A band-filling lower bound for the Kondo lattice model on the zigzag ladder at n = 1

Spin-½ electrons move on an infinite one-dimensional lattice. Each site i also has a localized spin ½, labelled i′. The bonds are of two types:
  α (first neighbours): j–(j+1), with t = 1
  β (second neighbours): j–(j+2), with t = −1
Each site has four bonds.

  H = −Σ_bonds t T_ij + Σ_sites J_K S_i·S_i′,

with T_ij = Σ_σ (c†_iσ c_jσ + h.c.), n_i = n_i↑ + n_i↓ and S_i the spin at i. Here J_K = 1. There is n = 1 electron per site, and e is the ground-state energy per site. How well does Pauli's principle for composite fermions bound e?

Bounds are rounded outwards (lower ones down, upper ones up). Gaps and percentages come from the printed numbers.

All sites are equivalent, so a ground state averaged over lattice symmetries and spin rotations has ⟨n_iσ⟩ = 1/2. Let F_i = (S_i′·σ)c_i, with σ the Pauli matrices, and y = S_i·S_i′. Summed over spin, c†F = 2y and F†F = (3/4)n_i − 2y. The mean anticommutators are 1 for c and 3/4 − 2⟨y⟩ for F, with no cross term, and ⟨y⟩ ≥ −3/4 makes the latter at most 9/4. For any μ and λ, H − (μ − 3λ/4)N is a quadratic form in (c, F), and each level ε of the hopping matrix gives it the block [[ε − μ, 0.25 + λ/2], [0.25 + λ/2, λ]]. Since 0 ≤ A†A ≤ {A, A†} for any sum A of these operators, the matching block of occupations lies between 0 and diag(1, 9/4). Its least energy f is the sum of the negative eigenvalues of that diagonal matrix times the form's block. They solve E² − τE + D = 0, with τ the product's trace and D its determinant. With both spins,
  e ≥ μ − 0.75λ + 2 avg f(ε),
where avg is the mean over the levels.

The band is ε = −2 cos k + 2 cos 2k. Let w sum the products of t over the walks of j steps from the origin to each site. By j:
    1: −1 on (−2), (2); 1 on (−1), (1). Σw² = 4.
    2: 4 on (0); −2 on (−3), (−1), (1), (3); 1 on (−4), (−2), (2), (4). Σw² = 36.
    3: −9 on (−2), (2); 9 on (−1), (1); −6 on (0); 4 on (−3), (3); 3 on (−5), (5); −3 on (−4), (4); −1 on (−6), (6). Σw² = 430.
    4: 36 on (0); −28 on (−1), (1); −24 on (−3), (3); 22 on (−2), (2); 17 on (−4), (4); −8 on (−5), (5); 6 on (−6), (6); −4 on (−7), (7); 1 on (−8), (8). Σw² = 5796.
    5: 110 on (−1), (1); −105 on (−2), (2); −100 on (0); 75 on (−3), (3); −60 on (−4), (4); 51 on (−5), (5); −30 on (−6), (6); 15 on (−7), (7); −10 on (−8), (8); 5 on (−9), (9); −1 on (−10), (10). Σw² = 82404.
    6: 430 on (0); −390 on (−1), (1); 345 on (−2), (2); −326 on (−3), (3); 261 on (−4), (4); −180 on (−5), (5); 136 on (−6), (6); −96 on (−7), (7); 51 on (−8), (8); −26 on (−9), (9); 15 on (−10), (10); −6 on (−11), (11); 1 on (−12), (12). Σw² = 1203246.
The moment M_j = avg ε^j is (−1)^j w at the start, and M_2j = Σw². These and longer walks give M_1 = 0, M_2 = 4, M_3 = 6, M_4 = 36, M_5 = 100, M_6 = 430, M_7 = 1470 and M_8 = 5796.

A site's |t| add up to 4, so x = ε/4 lies in [−1, 1], and any polynomial p(x) ≤ f there gives a bound. It suffices that p ≤ 0, p ≤ τ and p² − τp + D ≥ 0, which exact root isolation confirms. The mean of x^j is M_j/4^j, shown rounded where it is long.
  μ = −0.1, λ = 0: τ = ε + 0.1, D = −0.140625, p = −1.871x² + 1.906x − 0.552, and −0.1 + 2(−0.552 − 1.871 × 0.25) gives e ≥ −2.1395.
  μ = −0.7, λ = 0: τ = ε + 0.7, D = −0.140625, p = −0.457x⁴ + 1.681x³ − 1.984x² + 0.95x − 0.22, and −0.7 + 2(−0.22 − 1.984 × 0.25 + 1.681 × 0.09375 − 0.457 × 0.14063) gives e ≥ −1.9454.
  μ = −0.5, λ = 0: τ = ε + 0.5, D = −0.140625, p = −0.988x⁶ − 0.802x⁵ + 2.477x⁴ + 1.346x³ − 3.063x² + 1.19x − 0.232, and −0.5 + 2(−0.232 − 3.063 × 0.25 + 1.346 × 0.09375 + 2.477 × 0.14063 − 0.802 × 25/256 − 0.988 × 0.10498) gives e ≥ −1.9106.
For the last, with each entry rounded from its exact value:
ε | τ | D | roots | f | p
−4 | −3.500 | −0.141 | −3.540, 0.040 | −3.540 | −3.540
−3 | −2.500 | −0.141 | −2.555, 0.055 | −2.555 | −2.617
−2 | −1.500 | −0.141 | −1.589, 0.089 | −1.589 | −1.597
−1 | −0.500 | −0.141 | −0.701, 0.201 | −0.701 | −0.732
0 | 0.500 | −0.141 | −0.201, 0.701 | −0.201 | −0.232
1 | 1.500 | −0.141 | −0.089, 1.589 | −0.089 | −0.096
2 | 2.500 | −0.141 | −0.055, 2.555 | −0.055 | −0.120
3 | 3.500 | −0.141 | −0.040, 3.540 | −0.040 | −0.077
4 | 4.500 | −0.141 | −0.031, 4.531 | −0.031 | −0.072

Upper bounds come from trial states. Uncorrelated sites, filled at random so as to minimize just the on-site terms, have energy −0.75. A Fermi sea among frozen local spins (hardly any net spin) gives e ≤ −1.6196. Matrix-product states of bond dimension 16, 40 and 100 give e ≤ −1.5844, −1.6693 and −1.6860. A gap is the distance from a lower bound to −1.6860, relative to the energy −0.75 + 1.6860 = 0.9360 gained over the uncorrelated sites.

Higher degrees use longer walks:
highest degree allowed | μ | λ | lower bound | gap | seconds
2 | −0.1 | 0 | −2.1395 | 48% | 0.2
4 | −0.7 | 0 | −1.9454 | 28% | 0.2
6 | −0.5 | 0 | −1.9106 | 24% | 0.2
8 | −0.53 | 0.02 | −1.8547 | 18% | 0.2
12 | −0.51 | 0.02 | −1.8502 | 18% | 0.5
16 | −0.52 | 0.02 | −1.8483 | 17% | 0.6
24 | −0.51 | 0.02 | −1.8479 | 17% | 3

Bounding the two parts of H separately gives −1.6006 for the free band (at degree 24) and −0.75 for the on-site term, or −2.3506 together, a gap of 71%. The table's last row closes 76% of that. With λ = 0, which leaves out the identity for F†F, degree 24 gives −1.8587 in place of −1.8479.

Anderson's bound instead spreads one cell of H − μN over equivalent terms of an operator h on the sites 0 1 2 3, numbered from 1, and takes its lowest level over all particle numbers. The best weights, at μ = −0.4, round to
  h = −0.78(T_12 + T_34)/2 − 0.22 T_23 + (T_13 + T_24)/2 + 0.42(S_1·S_1′ + S_4·S_4′)/2 + 0.58(S_2·S_2′ + S_3·S_3′)/2 + 0.1(n_1 + n_4)/2 + 0.3(n_2 + n_3)/2.
With 0, 1, 2, … electrons the lowest levels are about 0.00, −0.80, −1.44, −1.68, −1.771, −1.66, −1.46, −0.43, 0.80. The proved minimum gives e ≥ −1.7714 − 0.4 = −2.1714.
Below, J_K varies, and new upper bounds are from mean-field states or uncorrelated sites.
J_K | separate parts | degree 24 | cluster | upper bound
0.25 | −1.7881 | −1.6227 | −2.0239 | −1.5937
0.5 | −1.9756 | −1.6768 | −2.0633 | −1.5995
1 | −2.3506 | −1.8479 | −2.1714 | −1.6860
2 | −3.1006 | −2.3191 | −2.4946 | −1.6880
4 | −4.6006 | −3.5051 | −3.5296 | −3.0000
The cluster never beats the degree-24 bound here.

Result: −1.8479 ≤ e ≤ −1.6860, a gap of 17%. The lower bound comes from band filling at degree 24, by a separate certificate that is not shown. The best mean-field energy found, −1.6196, is too high by 0.0664 to 0.2283.